The best order of 6 unequal parallel dipoles in a quartic well

6 classical particles move on the x axis: 5 of kind A (moment q = 1, trap energy 0.25x⁴) and 1 of kind B (moment q = 2, trap energy 0.5x⁴). A pair at distance r adds qq′/r³. Find the order in the ground state, and enclose its energy E₀.

Bounds, including the cost of other orders, are rounded outwards (lower ones down, upper ones up), and the closest rival's energy down and its slack up. Percentages come from the printed bounds.

In a fixed order each pair energy is convex in x′ − x, so it lies above its tangent at trial positions, a constant force 3qq′/r⁴. The particles then decouple. With G the net force on one from the others, minimizing qx⁴/4 − Gx gives E ≥ E_trial − Σ [qx⁴/4 − Gx + ¾(G⁴/q)^(1/3)] for that whole order. Take AAABAA at −2.055, −1.272, −0.514, 0.38, 1.271, 2.058. For each later particle, a row gives the distance, the pair energy and the force on that particle.
A₁ | 0.783, 2.08312, 7.9813 | 1.541, 0.27327, 0.532 | 2.435, 0.13853, 0.1707 | 3.326, 0.02718, 0.0245 | 4.113, 0.01437, 0.0105
A₂ | 0.758, 2.29611, 9.0875 | 1.652, 0.44361, 0.8056 | 2.543, 0.06081, 0.0717 | 3.33, 0.02708, 0.0244
A₃ | 0.894, 2.79909, 9.3929 | 1.785, 0.17583, 0.2955 | 2.572, 0.05877, 0.0686
B₄ | 0.891, 2.82746, 9.5201 | 1.678, 0.42331, 0.7568
A₅ | 0.787, 2.05152, 7.8203
particle | G | qx³ | slack
A₁ | −8.719 | −8.6783 | 6.53×10⁻⁵
A₂ | −2.0079 | −2.0581 | 0.000261
A₃ | −0.1375 | −0.1358 | 1.83×10⁻⁶
B₄ | 0.0923 | 0.1097 | 0.000182
A₅ | 2.0915 | 2.0532 | 0.000151
A₆ | 8.6806 | 8.7164 | 5.04×10⁻⁵
The rows' pair energies sum to 2.53647 + 2.82761 + 3.03369 + 3.25077 + 2.05152, and the trap adds 10.27782. The minimum for AAABAA is therefore in [23.97716, 23.97788].

trial for AAABAA | lower | upper | gap/E₀
equal spacing 0.8 from −2, matched to the equilibrium | 13 | 25 | 50%
equilibrium rounded to 0.1 | 23.0 | 24.1 | 4.6%
equilibrium rounded to 0.01 | 23.923 | 23.980 | 0.24%
equilibrium rounded to 0.001 | 23.97716 | 23.97788 | 0.0030%

The closest rival, AAAABA, taken at −2.067, −1.288, −0.537, 0.217, 1.105, 2.034, has the unbalanced forces −0.0428, 0.0598, −0.0425, 0.042, −0.0369, 0.0196, so it can't go below its energy less its slack, 24.0414 − 0.0054 = 24.036. Certifying all 3 orders (up to reflection) at their equilibria, in interval arithmetic, took under 0.01 s.
rank | order | spacings | E, at least
1 | AAABAA | 0.78, 0.76, 0.89, 0.89, 0.79 | 23.97784
2 | AAAABA | 0.78, 0.75, 0.75, 0.89, 0.93 | 24.0413
3 | AAAAAB | 0.77, 0.74, 0.74, 0.74, 0.88 | 25.11
The first equilibrium's energy is at most 23.97785. So 23.97784 ≤ E₀ ≤ 23.97785, and the ground state is AAABAA. Any inequivalent order costs at least 0.063 more, about 0.26% of E₀.